Sobolev-type inequalities for a quadratic-plus-sextic potential on the line

(a) A particle on the line has H = −d²/dx² + V with V = x⁶/4 + 2x² (ħ²/2m = 1). E₀ is its lowest energy. Bound E₀ from below by integrals over the classically allowed region.
(b) As in (a), with V = 4x⁶ + 2x².

Bounds are rounded outwards (lower ones down, upper ones up), and integrals are rounded up. Gaps and percentages come from the rounded numbers as printed.

(a) The ground state has no node, so work among even states. By symmetry all formulas are written for x > 0.

On the line, a well −v binds with energy at most κ², where κ^(2p − 1) = Cₚ∫vᵖ, C₁ = 1/2, C₂ = 3/16 and C₃ = 5/36 (Keller's sharp form of Sobolev's inequality). V increases, so with μ = V(R) it is at least μ − v, where v = μ − V on |x| < R and 0 elsewhere.

With x = Rs, μ − V = a(1 − s⁶) + b(1 − s²), where a = R⁶/4 and b = 2R². With Iₚ = ∫vᵖ over (0, R), E₀ ≥ μ − (2CₚIₚ)^(2/(2p − 1)).

I₁ = R(6a/7 + 2b/3) = 3R⁷/14 + 4R³/3. At R = 0.8, with each term rounded up, that is at most 0.045 + 0.6827 = 0.7277, so E₀ ≥ (1/4)·0.8⁶ + 2·0.8² − (0.7277)² > 0.815.

I₂ = R(72a²/91 + 80ab/63 + 8b²/15) = 9R¹³/182 + 40R⁹/63 + 32R⁵/15. At R = 1.2, with each term rounded up, that is at most 0.53 + 3.277 + 5.309 = 9.116, so E₀ ≥ (1/4)·1.2⁶ + 2·1.2² − ((3/8)·9.116)^(2/3) > 1.357.

I₃ = R(1296a³/1729 + 2512a²b/1365 + 1808ab²/1155 + 16b³/35) = 81R¹⁹/6916 + 314R¹⁵/1365 + 1808R¹¹/1155 + 128R⁷/35. At R = 1.4, with each term rounded up, that is at most 7 + 35.8 + 63.4 + 38.6 = 144.8, so E₀ ≥ (1/4)·1.4⁶ + 2·1.4² − ((5/18)·144.8)^(2/5) > 1.419.

Upper bound. The mean energy of any trial state is at least E₀. The state ψ = e^(−ax²/2) has ⟨xⁿ⁺²⟩/⟨xⁿ⟩ = (n + 1)/(2a), and kinetic energy a/2. So ⟨H⟩ = a/2 + 15/(32a³) + 1/a, which has a minimum near a = 1.72, and a = 5/3 gives E₀ ≤ 5/6 + 81/800 + 3/5 = 3683/2400 < 1.535.

A more flexible state does better. Take ψ = (1 + 3x²/5)φ with φ = e^(−5x²/4), so that ψ′/φ = −3x³/2 − 13x/10. Averaging over the normalized φ², ⟨xⁿ⁺²⟩/⟨xⁿ⟩ = (n + 1)/5, so ⟨x²⟩ = 1/5, ⟨x⁴⟩ = 3/25, ⟨x⁶⟩ = 3/25, ⟨x⁸⟩ = 21/125 and ⟨x¹⁰⟩ = 189/625. Then
  norm = ⟨9x⁴/25 + 6x²/5 + 1⟩ = 27/625 + 6/25 + 1 = 802/625
  kinetic = ⟨9x⁶/4 + 39x⁴/10 + 169x²/100⟩ = 27/100 + 117/250 + 169/500 = 269/250
  potential = ⟨9x¹⁰/100 + 3x⁸/10 + 97x⁶/100 + 12x⁴/5 + 2x²⟩ = 1701/62500 + 63/1250 + 291/2500 + 36/125 + 2/5 = 27563/31250
and E₀ ≤ (269/250 + 27563/31250)/(802/625) = 15297/10025 < 1.526.

So 1.419 ≤ E₀ ≤ 1.526, a gap of 7.0% of the zero-point energy. Numerically (uncertified) E₀ ≈ 1.5237. On the same scale the lower bounds 0.815, 1.357 and 1.419 miss it by 47%, 11% and 6.9%, and the upper bounds 1.535 and 1.526 by 0.74% and 0.15%.

(b) With x = Rs, μ − V = a(1 − s⁶) + b(1 − s²), where a = 4R⁶ and b = 2R².

I₁ = R(6a/7 + 2b/3) = 24R⁷/7 + 4R³/3. At R = 0.7, with each term rounded up, that is at most 0.2824 + 0.4574 = 0.7398, so E₀ ≥ 4·0.7⁶ + 2·0.7² − (0.7398)² > 0.903.

I₂ = R(72a²/91 + 80ab/63 + 8b²/15) = 1152R¹³/91 + 640R⁹/63 + 32R⁵/15. At R = 0.9, with each term rounded up, that is at most 3.218 + 3.936 + 1.26 = 8.414, so E₀ ≥ 4·0.9⁶ + 2·0.9² − ((3/8)·8.414)^(2/3) > 1.594.

I₃ = R(1296a³/1729 + 2512a²b/1365 + 1808ab²/1155 + 16b³/35) = 82944R¹⁹/1729 + 80384R¹⁵/1365 + 28928R¹¹/1155 + 128R⁷/35. At R = 1, with each term rounded up, that is at most 48 + 58.9 + 25.1 + 3.7 = 135.7, so E₀ ≥ 4 + 2 − ((5/18)·135.7)^(2/5) > 1.729.

Upper bound. The state ψ = e^(−ax²/2) has ⟨xⁿ⁺²⟩/⟨xⁿ⟩ = (n + 1)/(2a), and kinetic energy a/2. So ⟨H⟩ = a/2 + 15/(2a³) + 1/a, which has a minimum near a = 2.79, and a = 3 gives E₀ ≤ 3/2 + 5/18 + 1/3 = 19/9 < 2.112.

A more flexible state does better. Take ψ = (1 + 3x²/2)φ with φ = e^(−9x²/4), so that ψ′/φ = −27x³/4 − 3x/2. Averaging over the normalized φ², ⟨xⁿ⁺²⟩/⟨xⁿ⟩ = (n + 1)/9, so ⟨x²⟩ = 1/9, ⟨x⁴⟩ = 1/27, ⟨x⁶⟩ = 5/243, ⟨x⁸⟩ = 35/2187 and ⟨x¹⁰⟩ = 35/2187. Then
  norm = ⟨9x⁴/4 + 3x² + 1⟩ = 1/12 + 1/3 + 1 = 17/12
  kinetic = ⟨729x⁶/16 + 81x⁴/4 + 9x²/4⟩ = 15/16 + 3/4 + 1/4 = 31/16
  potential = ⟨9x¹⁰ + 12x⁸ + 17x⁶/2 + 6x⁴ + 2x²⟩ = 35/243 + 140/729 + 85/486 + 2/9 + 2/9 = 1393/1458
and E₀ ≤ (31/16 + 1393/1458)/(17/12) = 33743/16524 < 2.043.

So 1.729 ≤ E₀ ≤ 2.043, a gap of 15% of the zero-point energy. Numerically (uncertified) E₀ ≈ 2.0303. On the same scale the lower bounds 0.903, 1.594 and 1.729 miss it by 56%, 21% and 15%, and the upper bounds 2.112 and 2.043 by 4.0% and 0.63%.